Which occupied and virtual blocks of T1 and T2 matter: 10 electrons in 8 orbitals of the triplet [F][Ge][GeH3]

The triplet FGe₂H₃ (SMILES [F][Ge][GeH3], with its heavy atoms numbered from the left). Bond lengths in Å: F–Ge2 1.85; Ge2–Ge3 2.51. We keep 10 electrons in 8 localized ROHF/def2-SVP orbitals of the triplet, and freeze the other 66. Filled in the mean field: 1 = sp(F), 2 = σ(F–Ge2), 3 = σ(Ge2–Ge3), 4 = p(F). Half filled: 5 = σ′(Ge2–Ge3), 6 = p(Ge2). Empty: 7 = σ*(Ge2–Ge3), 8 = σ*(F–Ge2).

H = Σ h_pq E_pq + ½ Σ (pq|rs)(E_pq E_rs − δ_qr E_ps), where E_pq = a_p†a_q + b_p†b_q, and a and b annihilate up and down electrons. Our bounds are for this finite model, defined by these rounded integrals, with h_pq = h_qp, (pq|rs) = (qp|rs) = (rs|pq) and all others zero. Repulsion integrals under 15 were replaced by their mean field. All energies are in millihartree.
h11 = −5775, h22 = −5596, h33 = −3003, h44 = −5271, h55 = −2714, h66 = −2666, h77 = −2337, h88 = −3279, h12 = −475, h13 = −21, h15 = 103, h17 = −17, h18 = −54, h23 = −232, h25 = −300, h27 = 180, h28 = −711, h35 = 45, h37 = −323, h38 = 290, h46 = 374, h57 = −184, h58 = −268, h78 = 183
(11|11) = 992, (11|22) = 658, (11|33) = 208, (11|44) = 813, (11|55) = 221, (11|66) = 227, (11|77) = 209, (11|88) = 365, (22|22) = 889, (22|33) = 267, (22|44) = 741, (22|55) = 271, (22|66) = 280, (22|77) = 257, (22|88) = 465, (33|33) = 416, (33|44) = 227, (33|55) = 325, (33|66) = 328, (33|77) = 344, (33|88) = 313, (44|44) = 851, (44|55) = 236, (44|66) = 249, (44|77) = 224, (44|88) = 398, (55|55) = 345, (55|66) = 305, (55|77) = 290, (55|88) = 302, (66|66) = 343, (66|77) = 274, (66|88) = 307, (77|77) = 321, (77|88) = 273, (88|88) = 378
(12|12) = 32, (14|14) = 129, (18|18) = 17, (24|24) = 75, (28|28) = 101, (35|35) = 70, (36|36) = 55, (37|37) = 56, (38|38) = 38, (46|46) = 17, (48|48) = 15, (56|56) = 33, (57|57) = 51, (58|58) = 28, (68|68) = 19, (78|78) = 17
(11|12) = −23, (11|15) = −52, (11|17) = 17, (11|18) = −49, (11|23) = 17, (11|25) = 59, (11|27) = −34, (11|28) = 165, (11|37) = 24, (11|38) = −41, (11|46) = −93, (11|57) = 22, (11|58) = 49, (11|78) = −32, (22|12) = 63, (22|18) = 29, (22|23) = 35, (22|25) = 67, (22|27) = −39, (22|28) = 180, (22|37) = 41, (22|38) = −58, (22|46) = −64, (22|57) = 32, (22|58) = 63, (22|78) = −40, (33|18) = 17, (33|28) = −29, (33|35) = 24, (33|37) = 55, (33|58) = −16, (44|12) = 43, (44|15) = −28, (44|23) = 23, (44|25) = 60, (44|27) = −36, (44|28) = 171, (44|37) = 30, (44|38) = −46, (44|46) = −92, (44|57) = 25, (44|58) = 52, (44|78) = −35, (55|18) = 16, (55|28) = −20, (55|35) = −35, (55|37) = 16, (55|57) = 34, (66|18) = 16, (66|28) = −22, (66|35) = −35, (66|37) = 50, (66|57) = 27, (77|28) = −17, (77|35) = 29, (77|37) = 21, (77|57) = −15, (88|12) = 17, (88|18) = 21, (88|23) = 18, (88|25) = 16, (88|28) = 27, (88|35) = −32, (88|37) = 49, (88|38) = −17, (88|57) = 35, (88|58) = 18
(12|18) = 19, (12|28) = 21, (14|16) = −24, (14|24) = 57, (24|48) = 21, (25|28) = 29, (27|28) = −17, (28|46) = −32, (35|57) = −45, (36|56) = −28, (36|67) = 17, (37|57) = 19, (38|58) = −21, (38|78) = 15

We want the energy E of the lowest triplet to within 1, using only some blocks of the three-index conditions. A block takes each factor from one class of the mean field's orbitals: occupied (o), {1,2,3,4}; singly occupied (s), {5,6}; virtual (v), {7,8}. The variational 2-RDM (two-electron reduced density matrix) lower bound, or bootstrap, is a semidefinite program. Its unknowns are the one- and two-body moments (expectation values), and it minimizes ⟨H⟩ under conditions that the true state meets. The moments that it finds, the minimizer, need not be those of any state. They can be taken real, and averaged over spin rotations and the changes of orbitals' signs that leave H unchanged. For an open shell, averaging over rotations makes the program smaller but the bound weaker. We start with the sum rules ⟨N⟩ = 10, ⟨E_pq N⟩ = 10⟨E_pq⟩ and ⟨S²⟩ = 2, and with ⟨O†O⟩ ≥ 0 for every O that removes two electrons (the P condition), adds two (Q) or moves one (G). At each step we try further conditions, shortlist them, and from that list keep the cheapest that meets the target, or else the cheapest that gains at least two thirds as much as the best. A new block can be a matrix of its own, or share one with other blocks, which adds the entries between them. If it joins the last matrix that we kept, we count only the rise in cost.

For orbital 1, say, α1 = a1†a1, β1 = b1†b1, α1′ = 1 − α1, n1 = E11, m1 = 2 − n1, q1 = n1 − 1, S1 is its spin, and z1, s1 and d1 project on zero, single and double occupation. A configuration lists the number of electrons in each orbital. The upper bound comes from a truncated configuration-interaction (CI) trial state, here CISD (up to two electrons moved from 22221100), at −25954.63. Its main configurations, with their weights rounded down, are 22221100 97.3%, 22121110 0.91%, 20221102 0.39%, 22021120 0.33%, 22211200 0.14%, 21211201 0.11%. We build several such states with the help of full CI, which is affordable here, and pick one with a small error. Full CI also guides the search, by showing how much is left to gain. Numbers are computed in floating point unless they are called proved. Proved bounds are rounded outwards. Unproved energies and gains can be off by 1 in their last digit, as we round them so that they add up. Working uses the printed numbers, an expectation value given without working uses the unrounded moments, and a 0 may be a small number rounded.

Step 1. P, Q and G give −25964.53, which leaves a gap of 9.90. We show a few of the moments, rounded, in units of 10⁻⁴. We mostly pick ones that differ a lot from the trial state's, or that a test below depends on.
moment | meaning | trial state | minimizer
d8 | σ*(F–Ge2) doubly occupied | 64 | 148
q5 | excess electrons in σ′(Ge2–Ge3) | 8 | 348
q6 | excess electrons in p(Ge2) | 28 | −313
m3n7 | holes in σ(Ge2–Ge3) times electrons in σ*(Ge2–Ge3) | 240 | 594
S6·S8 | spin correlation of p(Ge2) and σ*(F–Ge2) | 2 | 72
E73 | an electron from σ(Ge2–Ge3) to σ*(Ge2–Ge3) | −114 | −146
E83² | a pair from σ(Ge2–Ge3) to σ*(F–Ge2) | −593 | −1440
Against the trial state, the minimizer changes the terms of H that move no electrons by +21.4. Among the others, it saves most on moving an electron from σ(Ge2–Ge3) to σ*(Ge2–Ge3) (−4.7), then an electron from sp(F) to σ(F–Ge2) (−3.8), then a pair from σ(Ge2–Ge3) to σ*(F–Ge2) (−3.2).

To find the numbered tests, we scan thousands of simple three-index inequalities at the minimizer, and pick a few that it breaks, favouring short ones with a large estimated gain.

Erdahl's T2 condition is ⟨O†O + OO†⟩ ≥ 0 for any sum O of products of a creator followed by two annihilators. The three-body terms cancel.
(1) This tests the spins and occupations of p(Ge2) and σ*(F–Ge2) with the T2 operators u = b8†b6a8, v = α8a6 and w = β8a6, writing (u,v) for ⟨u†v + vu†⟩.
(u,u) = ⟨β6α8β8′ + β6′α8′β8⟩ = ⟨β8 + β6α8 − β6β8 − α8β8⟩ = 169 + 59 − 108 − 148 = −28, which is already impossible
(v,v) = ⟨α6α8 + α6′α8⟩ = ⟨α8⟩ = 169
(w,w) = ⟨α6β8 + α6′β8⟩ = ⟨β8⟩ = 169
(u,v) = ⟨−a6†b8†b6a8⟩ = 48
(u,w) = ⟨a6†b8†b6a8⟩ = −48
(v,w) = ⟨α8β8⟩ = 148
For O = 2u − v + w, (O,O) = 4(−28) + 169 + 169 − 4(48) + 4(−48) − 2(148) = −454, which is impossible. The trial state gives 81.

T1 is like T2, but for products of three annihilators.
(2) This tests the amplitude for moving a pair from σ(Ge2–Ge3) to σ*(F–Ge2) with the T1 operators u = a3b3a7, v = a6b6a7 and w = a7a8b8.
(u,u) = ⟨α3β3α7 + α3′β3′α7′⟩ = ⟨α7 + α3′β3′ − α3′α7 − β3′α7⟩ = 174 + 152 − 143 − 154 = 29
(v,v) = ⟨α6β6α7 + α6′β6′α7′⟩ = ⟨1 − α6 − β6 − α7 + α6β6 + α6α7 + β6α7⟩ = 10000 − 4844 − 4844 − 174 + 23 + 100 + 66 = 327
(w,w) = ⟨α7α8β8 + α7′α8′β8′⟩ = ⟨1 − α7 − α8 − β8 + α7α8 + α7β8 + α8β8⟩ = 10000 − 174 − 169 − 169 + 87 + 83 + 148 = 9806
(u,v) = ⟨a6†b6†b3a3⟩ = −94
(u,w) = ⟨a8†b8†b3a3⟩ = −720
(v,w) = ⟨a8†b8†b6a6⟩ = 7
For O = 14u + 3v + w, (O,O) = 196(29) + 9(327) + 9806 + 84(−94) + 28(−720) + 6(7) = −9581, which is impossible. The trial state gives 4222.

A condition's cost is its number of Lagrange multipliers: one for an equation or inequality, and r(r + 1)/2 for each spin block with r rows, which makes 6304 for P, Q and G. Its least eigenvalue is that of its matrix at the current minimizer, in the moments' units, with a row for each distinct product of operators. Its gain is the rise in the bound when we add it and solve again.
condition | cost | least eigenvalue | gain
T1 on ooo | 220 | 9707 | 0.00
T1 on oos | 606 | 4659 | 0.00
T1 on oov | 606 | −14 | 0.07
T1 on oss | 146 | −20 | 0.09
T1 on osv | 664 | −57 | 0.68
T1 on ovv | 146 | −9.4 | 0.02
T1 on sss | 3 | 26 | 0.00
T1 on ssv | 39 | −27 | 0.09
T1 on svv | 39 | 4673 | 0.00
T1 on vvv | 3 | 9779 | 0.00
T2 on o†oo | 2380 | 0.52 | 0.00
T2 on o†os | 2608 | −70 | 0.45
T2 on o†ov | 2608 | −20 | 0.04
T2 on o†ss | 146 | −14 | 0.03
T2 on o†sv | 664 | 4678 | 0.00
T2 on o†vv | 146 | 9721 | 0.00
T2 on s†oo | 606 | 4683 | 0.00
T2 on s†os | 664 | −11 | 0.03
T2 on s†ov | 664 | −61 | 0.63
T2 on s†ss | 39 | 116 | 0.00
T2 on s†sv | 172 | −3.4 | 0.01
T2 on s†vv | 39 | 4680 | 0.00
T2 on v†oo | 606 | 9695 | 0.00
T2 on v†os | 664 | 4667 | 0.00
T2 on v†ov | 664 | −29 | 0.06
T2 on v†ss | 39 | 19 | 0.00
T2 on v†sv | 172 | −80 | 0.52
T2 on v†vv | 39 | 5.2 | 0.00
We keep T2 on v†sv, and the gap falls to 9.38.

Step 2.
moment | meaning | trial state | minimizer
q5 | excess electrons in σ′(Ge2–Ge3) | 8 | 311
q6 | excess electrons in p(Ge2) | 28 | −264
z3 | σ(Ge2–Ge3) empty | 42 | 143
m3n7 | holes in σ(Ge2–Ge3) times electrons in σ*(Ge2–Ge3) | 240 | 562
E73 | an electron from σ(Ge2–Ge3) to σ*(Ge2–Ge3) | −114 | −186

(3) This tests the amplitude for moving an electron from σ(Ge2–Ge3) to σ*(Ge2–Ge3) with the T1 operators u = a3b6a7, v = b3a6a7 and w = a6a7b7.
(u,u) = ⟨α3β6α7 + α3′β6′α7′⟩ = ⟨α3′ − α3′β6 − α3′α7 + β6α7⟩ = 170 − 102 − 134 + 69 = 3
(v,v) = ⟨β3α6α7 + β3′α6′α7′⟩ = ⟨β3′ − β3′α6 − β3′α7 + α6α7⟩ = 170 − 102 − 147 + 93 = 14
(w,w) = ⟨α6α7β7 + α6′α7′β7′⟩ = ⟨1 − α6 − α7 − β7 + α6α7 + α6β7 + α7β7⟩ = 10000 − 4868 − 173 − 173 + 93 + 69 + 121 = 5069
(u,v) = ⟨−a3†b6†b3a6⟩ = 41
(u,w) = ⟨−a6†b7†b6a3⟩ = 216
(v,w) = ⟨−b7†b3 + b7†b3α6 + b7†b3α7⟩ = −(−93) + (−182) + 16 = −73
For O = 14u − 11v − w, (O,O) = 196(3) + 121(14) + 5069 − 308(41) − 28(216) + 22(−73) = −12931, which is impossible. The trial state gives 6801.

T2′ extends T2 by letting each of its two squares add its own single annihilators, on any of the same orbitals, to O.
(4) This tests the spins and occupations of σ(Ge2–Ge3) and p(Ge2) with the T2′ operators u = b3†a3b6, v = α3′a6 and w = β3′a6.
(u,u) = ⟨α3β3′β6 + α3′β3β6′⟩ = ⟨α3′ − α3′β3′ − α3′β6 + β3′β6⟩ = 170 − 143 − 102 + 61 = −14, which is already impossible
(v,v) = ⟨α3′α6 + α3′α6′⟩ = ⟨α3′⟩ = 170
(w,w) = ⟨β3′α6 + β3′α6′⟩ = ⟨β3′⟩ = 170
(u,v) = ⟨−a3†b6†b3a6⟩ = 41
(u,w) = ⟨a3†b6†b3a6⟩ = −41
(v,w) = ⟨α3′β3′⟩ = 143
For O = 2u − v + w, (O,O) = 4(−14) + 170 + 170 − 4(41) + 4(−41) − 2(143) = −330, which is impossible. The trial state gives 117.

From here on we list a block on its own only if its least eigenvalue is negative, and among the six lowest for single blocks. We try only a few shared matrices: up to five that add a block to the last matrix that we kept and, from step 3, up to two that pair new blocks of the other type, T1 or T2. Where there are more to choose from, we compare their least eigenvalues, and favour low ones. We solve with 32 conditions, and list 11.
condition | cost | least eigenvalue | gain
T1 on oss | 146 | −18 | 0.07
T1 on osv | 664 | −40 | 0.33
T1 on ssv | 39 | −18 | 0.04
T2 on o†os | 2608 | −61 | 0.42
T2 on s†ov | 664 | −38 | 0.29
T2 on v†ov | 664 | −26 | 0.07
T2 on v†sv and o†os in one matrix | 3888 | −63 | 0.84
T2 on v†sv and s†ov in one matrix | 1304 | −39 | 0.32
T2 on v†sv and v†os in one matrix | 1304 | −30 | 0.20
T2 on v†sv and v†ov in one matrix | 1304 | −27 | 0.18
T2 on v†sv and v†ss in one matrix | 183 | −30 | 0.05
We keep T2 on v†sv and o†os in one matrix, and the gap falls to 8.54.

Step 3.
moment | meaning | trial state | minimizer
q5 | excess electrons in σ′(Ge2–Ge3) | 8 | 250
q6 | excess electrons in p(Ge2) | 28 | −200
m3n8 | holes in σ(Ge2–Ge3) times electrons in σ*(F–Ge2) | 53 | 386
m4q6 | holes in p(F) times excess electrons in p(Ge2) | 28 | 84
E73 | an electron from σ(Ge2–Ge3) to σ*(Ge2–Ge3) | −114 | −133

(5) This tests the amplitude for moving an electron from σ(Ge2–Ge3) to σ′(Ge2–Ge3) with the T2′ operators u = b3†a5b5, v = β3′a5 and w = β8a5.
(u,u) = ⟨β3′α5β5 + β3α5′β5′⟩ = ⟨1 − β3′ − α5 − β5 + β3′α5 + β3′β5 + α5β5⟩ = 10000 − 171 − 5125 − 5125 + 59 + 99 + 258 = −5, which is already impossible
(v,v) = ⟨β3′α5 + β3′α5′⟩ = ⟨β3′⟩ = 171
(w,w) = ⟨α5β8 + α5′β8⟩ = ⟨β8⟩ = 152
(u,v) = ⟨−b5†b3 + b5†b3α5⟩ = −(−7) + 12 = 19
(u,w) = ⟨−b5†b3β8⟩ = −38
(v,w) = ⟨β3′β8⟩ = 94
For O = 3u − v + w, (O,O) = 9(−5) + 171 + 152 − 6(19) + 6(−38) − 2(94) = −252, which is impossible. The trial state gives 137.

(6) This tests the amplitude for moving an electron from p(F) to p(Ge2) with the T1 operators u = a4a6b6 and v = a4b4a6.
(u,u) = ⟨α4α6β6 + α4′α6′β6′⟩ = ⟨α4′ − α4′α6 − α4′β6 + α6β6⟩ = 44 − 43 − 43 + 26 = −16, which is already impossible
(v,v) = ⟨α4β4α6 + α4′β4′α6′⟩ = ⟨α6 + α4′β4′ − α4′α6 − β4′α6⟩ = 4900 + 2 − 43 − 43 = 4816
(u,v) = ⟨b6†b4α4′ − b6†b4α6⟩ = −1 − 235 = −236
For O = 20u + v, (O,O) = 400(−16) + 4816 + 40(−236) = −11024, which is impossible. The trial state gives 3225.

We solve with 33 conditions, and list 13.
condition | cost | least eigenvalue | gain
T1 on oov | 606 | −21 | 0.12
T1 on oss | 146 | −16 | 0.07
T1 on ovv | 146 | −15 | 0.04
T1 on ssv | 39 | −18 | 0.03
T2 on v†ov | 664 | −21 | 0.05
T2 on v†vv | 39 | −11 | 0.01
T2 on v†sv, o†os and o†ss in one matrix | 1586 | −40 | 0.55
T2 on v†sv, o†os and o†sv in one matrix | 3864 | −27 | 0.49
T2 on v†sv, o†os and s†ss in one matrix | 759 | −27 | 0.22
T2 on v†sv, o†os and v†os in one matrix | 3864 | −27 | 0.48
T2 on v†sv, o†os and v†ov in one matrix | 3864 | −28 | 0.21
T1 on oss and ssv in one matrix | 321 | −125 | 1.04
T1 on osv and ssv in one matrix | 991 | −56 | 0.43
We keep T1 on oss and ssv in one matrix, and the gap falls to 7.50.

Step 4.
moment | meaning | trial state | minimizer
q5 | excess electrons in σ′(Ge2–Ge3) | 8 | 153
s6 | p(Ge2) singly occupied | 9972 | 9824
E21 | an electron from sp(F) to σ(F–Ge2) | 45 | 85
E73 | an electron from σ(Ge2–Ge3) to σ*(Ge2–Ge3) | −114 | −162
E53m3 | an electron from σ(Ge2–Ge3) to σ′(Ge2–Ge3), times holes in σ(Ge2–Ge3) | −13 | 30
Against the trial state, the minimizer changes the terms of H that move no electrons by +18.2. Among the others, it saves most on moving an electron from σ(Ge2–Ge3) to σ*(Ge2–Ge3) (−3.3), then an electron from sp(F) to σ(F–Ge2) (−3.2), then a pair from σ(Ge2–Ge3) to σ*(Ge2–Ge3) (−2.4).

(7) This tests the amplitude for moving an electron from σ(Ge2–Ge3) to σ′(Ge2–Ge3) with the T2 operators u = b3†a5b5, v = b3†a3b5 and w = β8a5.
(u,u) = ⟨β3′α5β5 + β3α5′β5′⟩ = ⟨1 − β3′ − α5 − β5 + β3′α5 + β3′β5 + α5β5⟩ = 10000 − 152 − 5077 − 5077 + 57 + 90 + 163 = 4
(v,v) = ⟨α3β3′β5 + α3′β3β5′⟩ = ⟨α3′ − α3′β3′ − α3′β5 + β3′β5⟩ = 152 − 113 − 57 + 90 = 72
(w,w) = ⟨α5β8 + α5′β8⟩ = ⟨β8⟩ = 148
(u,v) = ⟨−a5†a3 + a5†a3β3′ + a5†a3β5⟩ = −(−16) + 15 + 4 = 35
(u,w) = ⟨−b5†b3β8⟩ = −38
(v,w) = 0
For O = 5u − 2v + w, (O,O) = 25(4) + 4(72) + 148 − 20(35) + 10(−38) − 4(0) = −544, which is impossible. The trial state gives 465.

We solve with 31 conditions, and list 13.
condition | cost | least eigenvalue | gain
T1 on oov | 606 | −11 | 0.02
T1 on osv | 664 | −1.9 | 0.00
T1 on ovv | 146 | −16 | 0.05
T2 on o†ov | 2608 | −10 | 0.03
T2 on v†ov | 664 | −7.2 | 0.00
T2 on v†vv | 39 | −6.2 | 0.00
T1 on oss, ssv and oos in one matrix | 1446 | −17 | 0.14
T1 on oss, ssv and oov in one matrix | 1446 | −28 | 0.10
T1 on oss, ssv and osv in one matrix | 1528 | −53 | 0.77
T1 on oss, ssv and ovv in one matrix | 554 | −28 | 0.15
T1 on oss, ssv and sss in one matrix | 51 | −29 | 0.04
T2 on o†ov and s†ov in one matrix | 5832 | −25 | 0.23
T2 on o†ov and v†oo in one matrix | 5646 | −24 | 0.17
We keep T1 on oss, ssv and osv in one matrix, and the gap falls to 6.73.

Step 5.
moment | meaning | trial state | minimizer
q5 | excess electrons in σ′(Ge2–Ge3) | 8 | 148
s6 | p(Ge2) singly occupied | 9972 | 9842
m3n7 | holes in σ(Ge2–Ge3) times electrons in σ*(Ge2–Ge3) | 240 | 430
m3n8 | holes in σ(Ge2–Ge3) times electrons in σ*(F–Ge2) | 53 | 309
E21 | an electron from sp(F) to σ(F–Ge2) | 45 | 83

(8) This tests the spins and occupations of σ(Ge2–Ge3), σ*(Ge2–Ge3) and σ*(F–Ge2) with the T1 operators u = a3b7a8, v = b3a7a8 and w = a3b3a7.
(u,u) = ⟨α3β7α8 + α3′β7′α8′⟩ = ⟨α3′ − α3′β7 − α3′α8 + β7α8⟩ = 139 − 115 − 75 + 47 = −4, which is already impossible
(v,v) = ⟨β3α7α8 + β3′α7′α8′⟩ = ⟨β3′ − β3′α7 − β3′α8 + α7α8⟩ = 139 − 115 − 79 + 61 = 6
(w,w) = ⟨α3β3α7 + α3′β3′α7′⟩ = ⟨α7 + α3′β3′ − α3′α7 − β3′α7⟩ = 139 + 104 − 100 − 115 = 28
(u,v) = ⟨−a3†b7†b3a7⟩ = 15
(u,w) = ⟨a8†b7†b3a7⟩ = 5
(v,w) = ⟨−a8†a3β3′ + a8†a3α7⟩ = −4 + (−9) = −13
For O = 2u − 2v − w, (O,O) = 4(−4) + 4(6) + 28 − 8(15) − 4(5) + 4(−13) = −156, which is impossible. The trial state gives 29.6.

We solve with 30 conditions, and list 12.
condition | cost | least eigenvalue | gain
T1 on oov | 606 | −6.5 | 0.02
T1 on ovv | 146 | −22 | 0.12
T2 on o†ov | 2608 | −11 | 0.05
T2 on v†ov | 664 | −1.9 | 0.00
T2 on v†vv | 39 | −11 | 0.01
T1 on oss, ssv, osv and oos in one matrix | 2662 | −21 | 0.31
T1 on oss, ssv, osv and oov in one matrix | 2662 | −40 | 0.42
T1 on oss, ssv, osv and ovv in one matrix | 1130 | −33 | 0.51
T1 on oss, ssv, osv and sss in one matrix | 115 | −7.1 | 0.04
T1 on oss, ssv, osv and svv in one matrix | 531 | −21 | 0.34
T2 on v†ov and v†vv in one matrix | 991 | −24 | 0.04
T2 on o†ov and v†oo in one matrix | 5646 | −24 | 0.22
We keep T1 on oss, ssv, osv and svv in one matrix, and the gap falls to 6.39.

Step 6.
moment | meaning | trial state | minimizer
q5 | excess electrons in σ′(Ge2–Ge3) | 8 | 144
q6 | excess electrons in p(Ge2) | 28 | −90
m3n7 | holes in σ(Ge2–Ge3) times electrons in σ*(Ge2–Ge3) | 240 | 406
m3n8 | holes in σ(Ge2–Ge3) times electrons in σ*(F–Ge2) | 53 | 266
E21 | an electron from sp(F) to σ(F–Ge2) | 45 | 84

(9) This tests the spins and occupations of σ(Ge2–Ge3), σ*(Ge2–Ge3) and σ*(F–Ge2) with the T1 operators u = a3b7a8, v = b3a7a8 and w = a3a5b5.
(u,u) = ⟨α3β7α8 + α3′β7′α8′⟩ = ⟨α3′ − α3′β7 − α3′α8 + β7α8⟩ = 132 − 109 − 67 + 42 = −2, which is already impossible
(v,v) = ⟨β3α7α8 + β3′α7′α8′⟩ = ⟨β3′ − β3′α7 − β3′α8 + α7α8⟩ = 132 − 109 − 67 + 51 = 7
(w,w) = ⟨α3α5β5 + α3′α5′β5′⟩ = ⟨α3′ − α3′α5 − α3′β5 + α5β5⟩ = 132 − 79 − 52 + 151 = 152
(u,v) = ⟨−a3†b7†b3a7⟩ = 16
(u,w) = ⟨−a8†b7†b5a5⟩ = −32
(v,w) = 0
For O = 6u − 4v + w, (O,O) = 36(−2) + 16(7) + 152 − 48(16) + 12(−32) − 8(0) = −960, which is impossible. The trial state gives 205.

We solve with 29 conditions, and list 12.
condition | cost | least eigenvalue | gain
T1 on oov | 606 | −13 | 0.06
T1 on ovv | 146 | −20 | 0.12
T2 on o†ov | 2608 | −12 | 0.06
T2 on v†ov | 664 | −7.9 | 0.01
T2 on v†vv | 39 | −6.0 | 0.00
T1 on oss, ssv, osv, svv and oos in one matrix | 2942 | −22 | 0.47
T1 on oss, ssv, osv, svv and oov in one matrix | 2942 | −38 | 0.70
T1 on oss, ssv, osv, svv and ovv in one matrix | 1266 | −32 | 0.57
T1 on oss, ssv, osv, svv and sss in one matrix | 131 | −7.2 | 0.06
T1 on oss, ssv, osv, svv and vvv in one matrix | 131 | −3.6 | 0.06
T2 on o†ov and v†oo in one matrix | 5646 | −23 | 0.22
T2 on o†ov and s†ov in one matrix | 5832 | −23 | 0.21
We keep T1 on oss, ssv, osv, svv and ovv in one matrix, and the gap falls to 5.82.

Step 7.
moment | meaning | trial state | minimizer
q5 | excess electrons in σ′(Ge2–Ge3) | 8 | 120
m3n7 | holes in σ(Ge2–Ge3) times electrons in σ*(Ge2–Ge3) | 240 | 383
n7n8 | electrons in σ*(Ge2–Ge3) times electrons in σ*(F–Ge2) | 3 | 213
E21 | an electron from sp(F) to σ(F–Ge2) | 45 | 79
E73 | an electron from σ(Ge2–Ge3) to σ*(Ge2–Ge3) | −114 | −184
Against the trial state, the minimizer changes the terms of H that move no electrons by +13.6. Among the others, it saves most on moving an electron from sp(F) to σ(F–Ge2) (−2.7), then an electron from σ(Ge2–Ge3) to σ*(Ge2–Ge3) (−2.2), then a pair from σ(Ge2–Ge3) to σ*(F–Ge2) (−2.1).

(10) This tests the amplitude for moving a pair from σ(Ge2–Ge3) to σ*(F–Ge2) with the T2 operators u = b8†a3b7, v = b8†a5b7 and w = b3†b7a8.
(u,u) = ⟨α3β7β8′ + α3′β7′β8⟩ = ⟨β7 − α3′β7 + α3′β8 − β7β8⟩ = 126 − 102 + 66 − 56 = 34
(v,v) = ⟨α5β7β8′ + α5′β7′β8⟩ = ⟨β8 + α5β7 − α5β8 − β7β8⟩ = 137 + 70 − 87 − 56 = 64
(w,w) = ⟨β3′β7α8 + β3β7′α8′⟩ = ⟨1 − β3′ − β7 − α8 + β3′β7 + β3′α8 + β7α8⟩ = 10000 − 132 − 126 − 137 + 89 + 66 + 50 = 9810
(u,v) = ⟨a5†a3β7 − a5†a3β8⟩ = −16 − 27 = −43
(u,w) = ⟨a8†b8†b3a3⟩ = −574
(v,w) = ⟨a8†b8†b3a5⟩ = 249
For O = 20u + 8v + w, (O,O) = 400(34) + 64(64) + 9810 + 320(−43) + 40(−574) + 16(249) = −5230, which is impossible. The trial state gives 14487.

We solve with 28 conditions, and list 8.
condition | cost | least eigenvalue | gain
T1 on oov | 606 | −11 | 0.02
T1 on oss, ssv, osv, svv, ovv and ooo in one matrix | 1932 | −26 | 0.43
T1 on oss, ssv, osv, svv, ovv and oos in one matrix | 3502 | −22 | 0.50
T1 on oss, ssv, osv, svv, ovv and oov in one matrix | 3502 | −38 | 0.90
T1 on oss, ssv, osv, svv, ovv and sss in one matrix | 163 | −3.4 | 0.02
T1 on oss, ssv, osv, svv, ovv and vvv in one matrix | 163 | −5.9 | 0.09
T2 on v†ov and v†vv in one matrix | 991 | −16 | 0.02
T2 on o†ov and s†ov in one matrix | 5832 | −12 | 0.05
We keep T1 on oss, ssv, osv, svv, ovv and oov in one matrix, and the gap falls to 4.92.

We stop here, at our limit of seven steps.

These seven additions cost 11208, and fall short of the target. Leaving out each matrix in turn would lose 0.15 and 3.62. For comparison, P, Q and G would leave 3.68 with all of T1 at a cost of 15792, or 0.94 with all of T2′ at a cost of 164856.

For the member of the multiplet with Sz = S, which S₊ annihilates, instead of the average over rotations, P, Q and G alone would cost 18200 and leave an energy gap of 2.67.

For the conditions that we kept, the Lagrange multipliers write H as a constant plus terms with nonnegative expectation values (a sum-of-squares certificate, too long to print). Rounding them and the trial state, checking in exact arithmetic and rounding the result outwards proves −25959.55 ≤ E ≤ −25954.63.
Evaluating the certificate in the trial state shows where the remaining gap is, rounded so as to add up: 0.47 in P, 1.28 in Q, 1.49 in G, 0.17 in T2 on v†sv and o†os in one matrix and 1.51 in T1 on oss, ssv, osv, svv, ovv and oov in one matrix. Full CI gives −25955.15, so 0.52 of the gap is the trial state's own error.